A ladder of bounds on the lowest ¹Σ⁺, ³Σ⁺ and ³Π levels of BHe⁵⁺ at R = 0.5 bohr

Two electrons move in the continuum around fixed nuclei: B and He are a distance R apart, where R = 0.5. In atomic units Ĥ = h₁ + h₂ + 1/r₁₂, with h = −∇²/2 − 5/r_B − 2/r_He. Energies omit the nuclear repulsion, 10/0.5 = 20. The point group is C∞v, of whose rotations about the z axis only multiples of 45° are used to sort the states. In each of the sectors ¹Σ⁺ (totally symmetric), ³Σ⁺ and ³Π (transforming like x), the levels are E₀ ≤ E₁ ≤ …, with each multiplet counted once. Enclose E₀.

Bounds are rounded outwards (lower ones and ρ down, upper ones up). Percentage gaps come from the printed numbers.

The simplest bound unites the centres. With the hydrogen-like g_A = −∇²/2 − 7/r_A, h = (5/7)g_B + (2/7)g_He, so dropping the repulsion and filling each g's shells gives at least −49 for singlets (1s²) and −30.625 for triplets (1s 2s). The states of h below −2.1 are counted by the eigenvalues above 1 of its Birman–Schwinger kernel. Expanding that in 1300 Sturmians, with a bound on the rest, shows that eigenvalue number 15 is at most 0.881, so there are only 14: 6×σ + 3×π + δ. Gaussian orbitals |i⟩ approximate those, and 5×σ + 3×π + δ more, marked °, allow for correlation. Bounds on their residuals prove h ≥ Σ eᵢ|i⟩⟨i| − 2.1(1 − P), where P projects on all 27. These are the main ones used below, with their radius about the centre of charge, their mean inverse distance from each kind of centre (which shows where they sit) and their e:

orbital | √⟨r²⟩ | ⟨1/r_B⟩ | ⟨1/r_He⟩ | e
1σ | 0.354 | 4.97 | 2.19 | −16.618
2σ | 0.699 | 1.94 | 2.64 | −7.221
1π | 0.873 | 1.52 | 1.34 | −5.527
3σ | 1.13 | 1.41 | 0.99 | −4.930
4σ | 1.8 | 0.81 | 0.95 | −2.971
5σ | 1.5 | 0.83 | 0.86 | −2.823
2π | 1.6 | 0.79 | 0.80 | −2.756
3π | 2.0 | 0.71 | 0.65 | −2.545
4π° | 1.8 | 1.05 | 0.90 | −0.938

¹Σ⁺ has 11·12/2 (σ⊗σ) + 6·7/2 (π⊗π) + 2·3/2 (δ⊗δ) = 90 configurations. ³Σ⁺ has 11·10/2 (σ⊗σ) + 6·5/2 (π⊗π) + 2·1/2 (δ⊗δ) = 71 configurations. ³Π has 11·6 (σ⊗π) + 6·2 (π⊗δ) = 78 configurations. Without repulsion a configuration has its bare energy, the sum of its e. A state with an electron outside P is only known to lie above −16.618 − 2.1 = −18.718, a ceiling on every bound from these orbitals. Bazley's projection restores part of the repulsion: by Cauchy–Schwarz, 1/r₁₂ is at least the operator that is (Q r₁₂ Q)⁻¹ on a set Q of configurations and 0 elsewhere, so that replacement lowers every level.

Alone in Q, a configuration is lifted by 1/⟨r₁₂⟩, which is less than its true ⟨1/r₁₂⟩, while the others stay at their bare energies. The lowest few are:

sector | configuration | bare | ⟨r₁₂⟩ | bare + 1/⟨r₁₂⟩ | ⟨1/r₁₂⟩
¹Σ⁺ | (1σ)² | −16.618 − 16.618 = −33.236 | 0.4328 | −30.93 | 3.13
¹Σ⁺ | 1σ 2σ | −16.618 − 7.221 = −23.839 | 0.6944 | −22.40 | 2.00
¹Σ⁺ | 1σ 3σ | −16.618 − 4.930 = −21.548 | 1.059 | −20.60 | 1.32
¹Σ⁺ | 1σ 4σ | −16.618 − 2.971 = −19.589 | 1.713 | −19.01 | 0.803
³Σ⁺ | 1σ 2σ | −16.618 − 7.221 = −23.839 | 0.8001 | −22.59 | 1.47
³Σ⁺ | 1σ 3σ | −16.618 − 4.930 = −21.548 | 1.083 | −20.62 | 1.09
³Σ⁺ | 1σ 4σ | −16.618 − 2.971 = −19.589 | 1.721 | −19.01 | 0.718
³Σ⁺ | 1σ 5σ | −16.618 − 2.823 = −19.441 | 1.480 | −18.77 | 0.810
³Π | 1σ 1π | −16.618 − 5.527 = −22.145 | 0.8964 | −21.03 | 1.33
³Π | 1σ 2π | −16.618 − 2.756 = −19.374 | 1.525 | −18.72 | 0.779
³Π | 1σ 3π | −16.618 − 2.545 = −19.163 | 1.940 | −18.65 | 0.659
³Π | 1σ 4π° | −16.618 − 0.938 = −17.556 | 1.553 | −16.91 | 0.969

With Q made of all configurations of the lowest orbitals (16 s in all), each sector's first two levels are bounded as follows:

orbitals | size of Q in ¹Σ⁺ | E₀ ≥ | E₁ ≥ | size of Q in ³Σ⁺ | E₀ ≥ | E₁ ≥ | size of Q in ³Π | E₀ ≥ | E₁ ≥
1 | 1 | −30.926 | −23.839 | 0 | −23.839 | −21.548 | 0 | −22.145 | −19.374
2 | 3 | −30.877 | −22.360 | 1 | −22.590 | −21.548 | 0 | −22.145 | −19.374
4 | 4 | −30.867 | −22.358 | 1 | −22.590 | −21.548 | 2 | −21.028 | −19.374
5 | 7 | −30.814 | −22.356 | 3 | −22.574 | −20.618 | 3 | −21.019 | −19.374
7 | 16 | −30.803 | −22.300 | 10 | −22.545 | −20.615 | 5 | −21.019 | −19.374
14 | 28 | −30.785 | −22.296 | 18 | −22.540 | −20.585 | 21 | −20.979 | ceiling
20 | 52 | −30.709 | −22.197 | 38 | −22.488 | −20.545 | 45 | −20.930 | ceiling
27 | 90 | −30.428 | −22.061 | 71 | −22.427 | −20.508 | 78 | −20.881 | ceiling

For a normalized ψ of K symmetrized correlated Gaussians, λ = ⟨Ĥ⟩ is an upper bound and r = (Ĥ − λ)ψ is the residual. If λ < ρ ≤ E₁, then (Ĥ − E₀)(Ĥ − ρ) ≥ 0, which gives Temple's E₀ ≥ λ − ‖r‖²/(ρ − λ). Even with half its kinetic energy, h is certified to stay above −30. So with T the electrons' kinetic energy and any s > 0, Ĥ + c ≥ (T + s)/2 for c = 60 + s/2. Dividing the product by Ĥ + c discounts the residual's short wavelengths, and gives the weighted bound E₀ ≥ λ − μ(ρ + c)/(ρ − λ) for a certified μ ≥ 2⟨r|(T + s)⁻¹|r⟩. Both norms are rounded up far enough to cover the rounding of λ.

¹Σ⁺ has ρ = −22.061, s = 20 and c = 70:

K | λ | ‖r‖² | μ | Temple's bound | weighted bound | seconds
4 | −30.034 | 205 | 0.404 | −55.8 | −32.464 | 0.3
8 | −30.198 | 103 | 0.103 | −42.9 | −30.805 | 0.6
16 | −30.235 | 63.6 | 0.0201 | −38.02 | −30.353 | 1.1
32 | −30.2433 | 24.5 | 0.00197 | −33.24 | −30.2549 | 2.4
64 | −30.244027 | 7.92 | 0.000157 | −31.212 | −30.244947 | 5.2
128 | −30.2440828 | 3.41 | 9.90×10⁻⁶ | −30.661 | −30.2441408 | 13
256 | −30.2440857 | 2.37 | 1.92×10⁻⁶ | −30.534 | −30.2440970 | 42

In the last row ρ − λ = 8.1830857, so the weighted bound subtracts 1.92×10⁻⁶·47.939/8.1830857 ≤ 0.0000113.

³Σ⁺ has ρ = −20.508, s = 20 and c = 70:

K | λ | ‖r‖² | μ | Temple's bound | weighted bound | seconds
4 | −21.860 | 151 | 0.632 | −133.6 | −44.996 | 0.2
8 | −22.260 | 126 | 0.264 | −94.2 | −29.718 | 0.3
16 | −22.380 | 77.9 | 0.0608 | −64.0 | −23.988 | 0.6
32 | −22.404 | 26.1 | 0.00843 | −36.2 | −22.625 | 1.3
64 | −22.4082 | 11.7 | 0.000728 | −28.57 | −22.4272 | 3.5
128 | −22.40848 | 3.90 | 6.81×10⁻⁵ | −24.47 | −22.41026 | 11
256 | −22.408503 | 2.49 | 1.23×10⁻⁵ | −23.72 | −22.408824 | 38

In the last row ρ − λ = 1.900503, so the weighted bound subtracts 1.23×10⁻⁵·49.492/1.900503 ≤ 0.000321.

³Π has ρ = −18.718, s = 20 and c = 70 (its Gaussians also reach ³Φ, which Bazley's bound puts above −18.718):

K | λ | ‖r‖² | μ | Temple's bound | weighted bound | seconds
4 | −20.673 | 125 | 0.304 | −84.7 | −28.648 | 0.3
8 | −20.822 | 69.4 | 0.0742 | −53.9 | −22.631 | 0.7
16 | −20.858 | 33.7 | 0.0138 | −36.7 | −21.189 | 1.4
32 | −20.8650 | 14.7 | 0.00170 | −27.72 | −20.9057 | 2.9
64 | −20.86575 | 7.11 | 0.000294 | −24.18 | −20.87277 | 6.2
128 | −20.86584 | 3.11 | 6.63×10⁻⁵ | −22.32 | −20.86743 | 17
256 | −20.865869 | 2.78 | 1.65×10⁻⁵ | −22.17 | −20.866263 | 60

In the last row ρ − λ = 2.147869, so the weighted bound subtracts 1.65×10⁻⁵·51.282/2.147869 ≤ 0.000394.

Here are the lower bounds together. In brackets is each one's gap to the best upper bound, relative to the ionization energy (the ion's ground energy, from a separate trial function, less this level's upper bound: −16.616 + 30.244 = 13.628 for ¹Σ⁺, −16.616 + 22.408 = 5.792 for ³Σ⁺, −16.616 + 20.865 = 4.249 for ³Π).

method | ¹Σ⁺ | ³Σ⁺ | ³Π
united centres | −49 (138%) | −30.625 (142%) | −30.625 (230%)
bare | −33.236 (22%) | −23.839 (25%) | −22.145 (30%)
Bazley, one configuration | −30.926 (5.0%) | −22.590 (3.1%) | −21.030 (3.9%)
Bazley, 27 orbitals | −30.428 (1.3%) | −22.427 (0.32%) | −20.881 (0.36%)
Temple | −30.534 (2.1%) | −23.72 (23%) | −22.17 (31%)
weighted | −30.2440970 (0.000083%) | −22.408824 (0.0055%) | −20.866263 (0.0093%)
E₀ ∈ | [−30.2440970, −30.2440857] | [−22.408824, −22.408503] | [−20.866263, −20.865869]

³Σ⁺ − ¹Σ⁺ is in [7.8352617, 7.8355940], and the first row whose bound on ³Σ⁺ proves that order is "bare". ³Π − ¹Σ⁺ is in [9.3778227, 9.3782280], and the first row whose bound on ³Π proves that order is "bare". Adding 20 for the centres puts ¹Σ⁺ above −10.245, at least 11.727 above separated ground-state B³⁺ + He²⁺ (at most −(5 − 5/16)² ≤ −21.972, by a screened 1s² trial function). Adding 20 for the centres puts ³Σ⁺ above −2.409, at least 12.091 above separated ground-state B⁴⁺ + He⁺ (−25/2 − 2 = −14.5). The lowest triplet is ³Σ⁺, as the same methods give ³Π ≥ −20.866263 and at least −18.718 in every other sector. The last trial functions have these means, which are not bounds (Σ runs over the electrons, and equivalent centres are averaged):

state | kinetic energy | r₁₂ | 1/r₁₂ | Σ1/r_B | Σ1/r_He
¹Σ⁺ | 22.551 | 0.472 | 2.847 | 9.362 | 4.415
³Σ⁺ | 19.276 | 0.850 | 1.385 | 6.748 | 4.665
³Π | 16.270 | 0.981 | 1.220 | 6.297 | 3.436